Random pinning in a harmonic Cairo pentagonal lattice: the zero-point energy

Atoms of mass 1 (A) and 1/2 (B) on the infinite Cairo pentagonal lattice have one displacement x each. An A site (1/3 of all) has 4 AB bonds, and a B site has 2 AB bonds and 1 BB bond. A bond costs ½K(x_i − x_j)², with K = 1 (AB) and 2 (BB), and each B site has a tether 2x². Independently, with probability 1/2, each tether is removed.
Bound the quantum ground-state energy per atom, e, with ħ = 1.

Bounds and ranges, including those in percent, are rounded outwards (lower ends down, upper ends up). Gaps and other percentages come from the printed bounds.

Let ξ = 1 or 0 be the factor on a tether's stiffness, so that ξ_k = ⟨ξᵏ⟩ = 1/2 for every k ≥ 1. With D the force-constant matrix in mass-weighted coordinates, e = ½ tr √D per atom. This is 1.640532 to 1.640533 if every ξ = 1, and 1.205207 to 1.205249 if every ξ = 0. It is jointly concave in the ξ's and, as a trace norm, jointly convex in their square roots. By Jensen's inequality, the uniform crystal with ξ = 1/2 gives e ≤ 1.451, and that with ξ = 1/4 = ⟨√ξ⟩² gives e ≥ 1.338. Raising one ξ lowers D^(−1/2), and with it the slope of e in any other, so e is also concave in the probability. Two pure domains thus give e ≥ 1/2 × 1.640532 + 1/2 × 1.205207 ≥ 1.422.

At most μ₀ = 1 mode per atom can have ω > 0. The moments μ_k = tr Dᵏ per atom are sums over closed walks on the atoms. Staying has the weight 4/m on A and (4 + 4ξ)/m on B, and stepping along a bond −K/m. Using one tether j times brings a factor ξ_j:
μ₁ = 20/3 + (16/3)ξ₁ = 28/3
μ₂ = 64 + (256/3)ξ₁ + (128/3)ξ₂ = 128
μ₃ = 2144/3 + 1344ξ₁ + 1024ξ₂ + (1024/3)ξ₃ = 6208/3
μ₄ = 25504/3 + (62464/3)ξ₁ + (59392/3)ξ₂ + (4096/3)ξ₁² + (32768/3)ξ₃ + (8192/3)ξ₄ = 107936/3

Now 2e sums ω over the modes, and μ_k sums ω²ᵏ. By Hölder's inequality, e ≤ ½√(μ₀μ₁) ≤ 1.5276 and e ≥ ½√(μ₁³/μ₂) ≥ 1.2601. Polynomials that are nonnegative for ω ≥ 0 and have no odd power beyond ω, summed over the modes, do better:
(ω − 2)²(ω − 4)²(ω² + 12ω + 44) = ω⁶ − 48ω⁴ + 1200ω² − 3456ω + 2816 ≥ 0, so 6912e ≤ 2816μ₀ + 1200μ₁ − 48μ₂ + μ₃, or e ≤ 1.4383.
ω(ω − 3)²(ω − 4)²(61ω³ + 854ω² + 4309ω + 8232) = 61ω⁸ − 3194ω⁶ + 64621ω⁴ − 762480ω² + 1185408ω ≥ 0, so 2370816e ≥ 762480μ₁ − 64621μ₂ + 3194μ₃ − 61μ₄, or e ≥ 1.3749.

Such polynomials with n double roots need the moments up to μ_2n, and the best roots are Gauss nodes. The moments are exact, from an expansion in the fluctuations of ξ with the listed number of terms.
n | μ_2n/μ_(2n−1) | terms | e ≥ | e ≤ | gap/upper bound | seconds from n − 1 to n
2 | 17.4 | 34 | 1.387 | 1.438 | 3.5% | 0.003
3 | 18.5 | 92 | 1.4150 | 1.4294 | 1.0% | 0.003
4 | 18.9 | 234 | 1.4221 | 1.4278 | 0.40% | 0.005
5 | 19.2 | 580 | 1.42505 | 1.42725 | 0.15% | 0.006
6 | 19.4 | 1404 | 1.42637 | 1.42702 | 0.046% | 0.01
8 | 19.7 | 7838 | 1.426817 | 1.426964 | 0.010% | 0.05
10 | 19.9 | 41953 | 1.426920 | 1.426955 | 0.0025% | 0.4
12 | 20.0 | 219423 | 1.426945 | 1.426954 | 0.00063% | 2
In all, 1.426945 ≤ e ≤ 1.426954.

The random mixture lies 0.284% to 0.288% above two pure domains. At other probabilities, with n = 14:
probability | μ₁ | μ₂ | e ≥ | e ≤ | excess over domains
0.1 | 172/15 | 179.2 | 1.598315 | 1.598316 | 0.082% to 0.083%
0.25 | 32/3 | 160 | 1.534540 | 1.534542 | 0.184% to 0.186%
0.75 | 8 | 96 | 1.317455 | 1.317477 | 0.257% to 0.262%
0.9 | 7.2 | 76.8 | 1.250511 | 1.250617 | 0.13% to 0.16%